A sum of squares for six Majorana fermions with seven couplings

The γᵢ are Hermitian, with γᵢγⱼ + γⱼγᵢ = 2δᵢⱼ, and act on 8 states, of both fermion parities. A string is a Hermitian product such as iγ₁γ₂, and squares to 1. Enclose the lowest eigenvalue E₀ of
  (a) H = −4iγ₂γ₃ − 3iγ₂γ₄ + 2iγ₃γ₆ − γ₁γ₂γ₃γ₆ + 3γ₁γ₂γ₄γ₅ + γ₂γ₃γ₄γ₅ + γ₃γ₄γ₅γ₆
  (b) H = −2iγ₂γ₃ + iγ₂γ₄ + iγ₃γ₆ + γ₁γ₂γ₃γ₆ + γ₁γ₂γ₄γ₅ + γ₂γ₃γ₄γ₅ − γ₃γ₄γ₅γ₆
  (c) H = 2iγ₂γ₃ − iγ₂γ₄ + 2iγ₃γ₆ − 4γ₁γ₂γ₃γ₆ + 2γ₁γ₂γ₄γ₅ − 4γ₂γ₃γ₄γ₅ + γ₃γ₄γ₅γ₆

Bounds are rounded outwards (lower ones down, upper ones up). Unless stated otherwise, percentages come from the rounded numbers as printed.

(a) Giving each term its own lowest eigenvalue, E₀ ≥ −15. The aim is to write the energy as a constant plus squares A†A, whose means cannot be negative. Take
  A₁ = 2iγ₂γ₃ − 3iγ₃γ₆ + 4γ₂γ₃γ₄γ₅ + 6γ₃γ₄γ₅γ₆ + 2γ₁γ₃ − iγ₁γ₂ + 6iγ₁γ₆ − iγ₁γ₃γ₄γ₅ + 9iγ₂γ₄γ₅γ₆
    A₁†A₁ = 188 + 16iγ₄γ₅ + 16iγ₁γ₂ − 48γ₁γ₂γ₃γ₆ + 128γ₁γ₂γ₄γ₅ + 48γ₃γ₄γ₅γ₆ + 56γ₂γ₃γ₄γ₅ + 72iγ₁γ₂γ₃γ₄γ₅γ₆ + 96iγ₃γ₆ − 104iγ₂γ₃
  A₂ = 5γ₃ + 8γ₄ − γ₁ + 9iγ₂ + γ₂γ₄γ₅
    A₂†A₂ = 172 − 90iγ₂γ₃ − 10γ₂γ₃γ₄γ₅ − 144iγ₂γ₄ − 18iγ₁γ₂ − 2γ₁γ₂γ₄γ₅ − 18iγ₄γ₅
Let W = A₁†A₁ + A₂†A₂, and compare it with the energy term by term:
operator | coefficient in W | in 48H
iγ₂γ₃ | −104 − 90 = −194 | −192
iγ₂γ₄ | −144 | −144
iγ₃γ₆ | 96 | 96
γ₁γ₂γ₃γ₆ | −48 | −48
γ₁γ₂γ₄γ₅ | 128 − 2 = 126 | 144
γ₂γ₃γ₄γ₅ | 56 − 10 = 46 | 48
γ₃γ₄γ₅γ₆ | 48 | 48
iγ₄γ₅ | 16 − 18 = −2 | 0
iγ₁γ₂ | 16 − 18 = −2 | 0
iγ₁γ₂γ₃γ₄γ₅γ₆ | 72 | 0
1 | 188 + 172 = 360 | 0
So 48H = W − 360 + 2iγ₂γ₃ + 18γ₁γ₂γ₄γ₅ + 2γ₂γ₃γ₄γ₅ + 2iγ₄γ₅ + 2iγ₁γ₂ − 72iγ₁γ₂γ₃γ₄γ₅γ₆. As ⟨W⟩ ≥ 0 and no string's mean exceeds 1 in size, E₀ ≥ (−360 − 2 − 18 − 2 − 2 − 2 − 72)/48 = −229/24 ≥ −9.5417.

For an upper bound, start from the state with iγ₂γ₃ = iγ₄γ₅ = 1, iγ₁γ₆ = −1. With c = cos θ and s = sin θ, U = exp(iθG/2) has U†PU = cP + i·sPG if P anticommutes with G. Apply U in turn for
  G = iγ₁γ₃, c₁ = 4/5, s₁ = 3/5
  G = γ₁γ₃γ₄γ₆, c₂ = 4/5, s₂ = 3/5
Only products of the fixed strings have nonzero means in the starting state, so ⟨iγ₂γ₃⟩ = c₁c₂ = 16/25, ⟨iγ₂γ₄⟩ = s₂ = 3/5, ⟨iγ₃γ₆⟩ = ⟨γ₁γ₂γ₄γ₅⟩ = −s₁ = −3/5, ⟨γ₁γ₂γ₃γ₆⟩ = c₂ = 4/5, ⟨γ₂γ₃γ₄γ₅⟩ = −c₁ = −4/5, ⟨γ₃γ₄γ₅γ₆⟩ = s₁c₂ = 12/25. This gives ⟨H⟩ = −4·(16/25) − 3·(3/5) + 2·(−3/5) − 4/5 + 3·(−3/5) − 4/5 + 12/25 = −8.48.

Hence −9.5417 ≤ E₀ ≤ −8.48, a gap of 13% of the trial energy's depth below the spectrum's mean (at 0). Numerically (uncertified) E₀ ≈ −9.2315, so the upper bound has 71% of the slack. Of the unrounded lower bound's slack in the ground state, in shares rounded to add up, the squares in turn hold 9%, 7%, and the leftover terms 84%.

(b) Term by term, E₀ ≥ −8. Take
  A₁ = 5iγ₂γ₄ − 5γ₁γ₂γ₃γ₆ − 4γ₁γ₂γ₄γ₅ − 5γ₂γ₃γ₄γ₅ + 10γ₃γ₄γ₅γ₆ − 5γ₁γ₃ + 4γ₃γ₄ + 4γ₂γ₆ − 4iγ₁γ₂ − 4iγ₄γ₅ − 4iγ₁γ₆ + 4iγ₂γ₃γ₅γ₆ + 4γ₁γ₄γ₅γ₆
    A₁†A₁ = 328 + 14iγ₃γ₅ − 160iγ₂γ₃ − 80γ₃γ₄γ₅γ₆ − 14γ₁γ₄γ₅γ₆ + 86γ₁γ₂γ₄γ₅ + 80iγ₃γ₆ + 80γ₂γ₃γ₄γ₅ + 80γ₁γ₂γ₃γ₆ + 80iγ₂γ₄
Let W = A₁†A₁:
operator | in W | in 80H
iγ₂γ₃ | −160 | −160
iγ₂γ₄ | 80 | 80
iγ₃γ₆ | 80 | 80
γ₁γ₂γ₃γ₆ | 80 | 80
γ₁γ₂γ₄γ₅ | 86 | 80
γ₂γ₃γ₄γ₅ | 80 | 80
γ₃γ₄γ₅γ₆ | −80 | −80
iγ₃γ₅ | 14 | 0
γ₁γ₄γ₅γ₆ | −14 | 0
1 | 328 | 0
So 80H = W − 328 − 6γ₁γ₂γ₄γ₅ − 14iγ₃γ₅ + 14γ₁γ₄γ₅γ₆. Thus E₀ ≥ (−328 − 6 − 14 − 14)/80 = −4.525.

For an upper bound, start from the state with iγ₂γ₃ = iγ₄γ₅ = iγ₁γ₆ = 1. Apply U in turn for
  G = iγ₃γ₄, c₁ = 24/25, s₁ = −7/25
  G = iγ₁γ₃, c₂ = 24/25, s₂ = −7/25
Then ⟨iγ₂γ₃⟩ = c₁c₂ = 576/625, ⟨iγ₂γ₄⟩ = s₁ = −7/25, ⟨iγ₃γ₆⟩ = s₂ = −7/25, ⟨γ₁γ₂γ₃γ₆⟩ = −c₁ = −24/25, ⟨γ₁γ₂γ₄γ₅⟩ = −s₂ = 7/25, ⟨γ₂γ₃γ₄γ₅⟩ = −c₂ = −24/25, ⟨γ₃γ₄γ₅γ₆⟩ = −c₁s₂ = 168/625. This gives ⟨H⟩ = −2·(576/625) − 7/25 − 7/25 − 24/25 + 7/25 − 24/25 − 168/625 = −4.312.

Hence −4.525 ≤ E₀ ≤ −4.312, a gap of 4.9% of the trial energy's depth below the spectrum's mean (at 0). Numerically E₀ ≈ −4.3166, so the lower bound has 98% of the slack.

(c) Term by term, E₀ ≥ −16. Take
  A₁ = 3 + 10γ₁γ₂γ₄γ₅ + 5γ₃γ₄γ₅γ₆ + iγ₁γ₅ + 3iγ₁γ₃γ₄γ₅ − iγ₂γ₃γ₅γ₆ + iγ₂γ₄γ₅γ₆
    A₁†A₁ = 146 + 60γ₁γ₂γ₄γ₅ + 30γ₃γ₄γ₅γ₆ + 6iγ₁γ₅ − 92γ₁γ₂γ₃γ₆ − 30iγ₂γ₄ + 50iγ₂γ₃ + 10iγ₁γ₆ + 4γ₁γ₂γ₄γ₆
  A₂ = 10γ₁γ₂γ₃γ₆ − 5iγ₁γ₃γ₄γ₅ − iγ₂γ₃γ₅γ₆ + 12γ₁γ₄γ₅γ₆
    A₂†A₂ = 270 − 20iγ₁γ₅ − 240γ₂γ₃γ₄γ₅ − 10γ₁γ₂γ₄γ₆ + 120iγ₃γ₆
Let W = 2A₁†A₁ + A₂†A₂:
operator | in W | in 60H
iγ₂γ₃ | 2·50 = 100 | 120
iγ₂γ₄ | 2·(−30) = −60 | −60
iγ₃γ₆ | 120 | 120
γ₁γ₂γ₃γ₆ | 2·(−92) = −184 | −240
γ₁γ₂γ₄γ₅ | 2·60 = 120 | 120
γ₂γ₃γ₄γ₅ | −240 | −240
γ₃γ₄γ₅γ₆ | 2·30 = 60 | 60
iγ₁γ₅ | 2·6 − 20 = −8 | 0
iγ₁γ₆ | 2·10 = 20 | 0
γ₁γ₂γ₄γ₆ | 2·4 − 10 = −2 | 0
1 | 2·146 + 270 = 562 | 0
So 60H = W − 562 + 20iγ₂γ₃ − 56γ₁γ₂γ₃γ₆ + 8iγ₁γ₅ − 20iγ₁γ₆ + 2γ₁γ₂γ₄γ₆. Thus E₀ ≥ (−562 − 20 − 56 − 8 − 20 − 2)/60 = −167/15 ≥ −11.1334.

For an upper bound, start from the state with iγ₂γ₃ = −1, iγ₄γ₅ = iγ₁γ₆ = 1. Apply U for
  G = iγ₁γ₃, c₁ = 15/17, s₁ = −8/17
Then ⟨iγ₂γ₃⟩ = −c₁ = −15/17, ⟨iγ₂γ₄⟩ = 0, ⟨iγ₃γ₆⟩ = ⟨γ₁γ₂γ₄γ₅⟩ = s₁ = −8/17, ⟨γ₁γ₂γ₃γ₆⟩ = 1, ⟨γ₂γ₃γ₄γ₅⟩ = c₁ = 15/17, ⟨γ₃γ₄γ₅γ₆⟩ = −s₁ = 8/17. This gives ⟨H⟩ = 2·(−15/17) + 2·(−8/17) − 4 + 2·(−8/17) − 4·(15/17) + 8/17 = −182/17 ≤ −10.7058.

Hence −11.1334 ≤ E₀ ≤ −10.7058, a gap of 4.0% of the trial energy's depth below the spectrum's mean (at 0). Numerically E₀ ≈ −10.8072, so the lower bound has 76% of the slack. The squares hold 11%, 5%, and the leftover terms 84%.